The hyperfine ground state of a metal ion with 11 nuclei

A spin 1/2, S₁, has H = Σ A S₁·I (model values, MHz) with 1 × ⁵⁹Co (I = 7/2, A = 50), 2 × ¹⁹F (I = 1/2, A = 40), 2 × ¹⁴N (I = 1, A = 20), 4 × ³¹P (I = 1/2, A = 4) and 2 × ¹H (I = 1/2, A = 1). Bound the lowest energy E₀.

Bounds are rounded outwards (lower ones down, upper ones up), term by term in the sums for δ. Errors come from the printed bounds.

E₀ is at least the sum of the minima of H's parts, and for spins a ≤ b a dot product lies between −a(b+1) and ab. Nucleus by nucleus, E₀ ≥ −50×(1/2)×(7/2 + 1) − 2×40×(1/2)×(1/2 + 1) − 2×20×(1/2)×(1 + 1) − 4×4×(1/2)×(1/2 + 1) − 2×1×(1/2)×(1/2 + 1) = −226.

Call the groups' total spins S₂ to S₆. A star of bonds has no sign problem, so by Perron–Frobenius the ground state has each at its largest size, K = 7/2 for S₂, 2×1/2 = 1 for S₃, 2×1 = 2 for S₄, 4×1/2 = 2 for S₅ and 2×1/2 = 1 for S₆. Lieb–Mattis gives its total spin, S = |7/2 + 1 + 2 + 2 + 1 − 1/2| = 9. The collinear state gives E₀ ≤ −(1/2)×(50×7/2 + 40×1 + 20×2 + 4×2 + 1×1) = −132, and group by group E₀ ≥ −50×(1/2)×(7/2 + 1) − 40×(1/2)×(1 + 1) − 20×(1/2)×(2 + 1) − 4×(1/2)×(2 + 1) − 1×(1/2)×(1 + 1) = −189.5.

Slice the couplings into nested layers, each with one coupling to a sum of spins S(…):
  10 S₁·S₂ ≥ −10×(1/2)×(7/2 + 1) = −22.5
  20 S₁·S(2,3) ≥ −20×(1/2)×(9/2 + 1) = −55
  16 S₁·S(2,3,4) ≥ −16×(1/2)×(13/2 + 1) = −60
  3 S₁·S(2,3,4,5) ≥ −3×(1/2)×(17/2 + 1) = −14.25
  S₁·S(2…6) ≥ −1×(1/2)×(19/2 + 1) = −5.25
So E₀ ≥ −157.

For spin 1/2 and A > 0 the ground state has every group up and the central spin down, mixed with single flip-flops. Its energy is −ΣAK/2 − δ, where the secular equation reads δ = Σ A²K/(2ΣAK + 2δ − A). Here 2ΣAK = 528 and A²K = 50²×7/2 = 8750, 40²×1 = 1600, 20²×2 = 800, 4²×2 = 32, 1²×1 = 1. The right side falls with δ, so upper and lower bounds alternate, starting from half the largest A:
  δ ≤ 25 gives δ ≥ 8750/528 + 1600/538 + 800/558 + 32/574 + 1/577 ≥ 16.57 + 2.97 + 1.43 + 0.05 + 0.001 = 21.021
  δ ≥ 21.021 gives δ ≤ 8750/520.042 + 1600/530.042 + 800/550.042 + 32/566.042 + 1/569.042 ≤ 16.83 + 3.02 + 1.46 + 0.06 + 0.002 = 21.372
  δ ≤ 21.372 gives δ ≥ 8750/520.744 + 1600/530.744 + 800/550.744 + 32/566.744 + 1/569.744 ≥ 16.802 + 3.014 + 1.452 + 0.056 + 0.001 = 21.325
  δ ≥ 21.325 gives δ ≤ 8750/520.65 + 1600/530.65 + 800/550.65 + 32/566.65 + 1/569.65 ≤ 16.806 + 3.016 + 1.453 + 0.057 + 0.002 = 21.334
So E₀ ≥ −(528/4 + 21.334) = −153.334, and E₀ ≤ −153.325.

From above, couple spins of sizes a and b to c (a ⊗ b → c), step by step. In a coupled state Sᵢ acts as gᵢS(X) (projection theorem), with g = 1 at first. Joining X to Y adds the energy G times the product S(X)·S(Y), where G = Σ A gᵢgⱼ over the bonds between them:
  Align S(2,3) to 9/2: g = 2/9 for spin 1 and 7/9 for spin 7/2.
  Align S(4,5,6) to 5: g = 1/5 for spin 1 and 2/5 for spin 2.
  S₁ with S(2,3), 1/2 ⊗ 9/2 → 4: product (20 − 0.75 − 24.75)/2 = −2.75, G = 50×(7/9) + 40×(2/9) = 430/9, energy −2365/18; g scales by (0.75 − 2.75)/20 = −1/10 and 11/10.
  S(1,2,3) with S(4,5,6), 4 ⊗ 5 → 9: product (90 − 20 − 30)/2 = 20, G = 20×(−1/10)×(2/5) + 4×(−1/10)×(2/5) + 1×(−1/10)×(1/5) = −0.98, energy −19.6.
So E₀ ≤ −2365/18 − 19.6 = −13589/90, with S = 9.

Diagonalizing 6 states certifies −153.3317 ≤ E₀ ≤ −153.3316 MHz. Measured from the upper end, and relative to the 21.3316 that it gains below the collinear state, the errors are 341% for nuclei, 170% for groups, 17% for layers, 0.011% for δ's lower bound on E₀ and 11% for the coupled state. At total Sᶻ = 9, ⟨Sᶻ⟩ ≈ −0.425 for S₁, 3.440 for S₂, 0.989 for S₃, 1.995 for S₄, 2.000 for S₅ and 1.000 for S₆, which add up to it apart from rounding.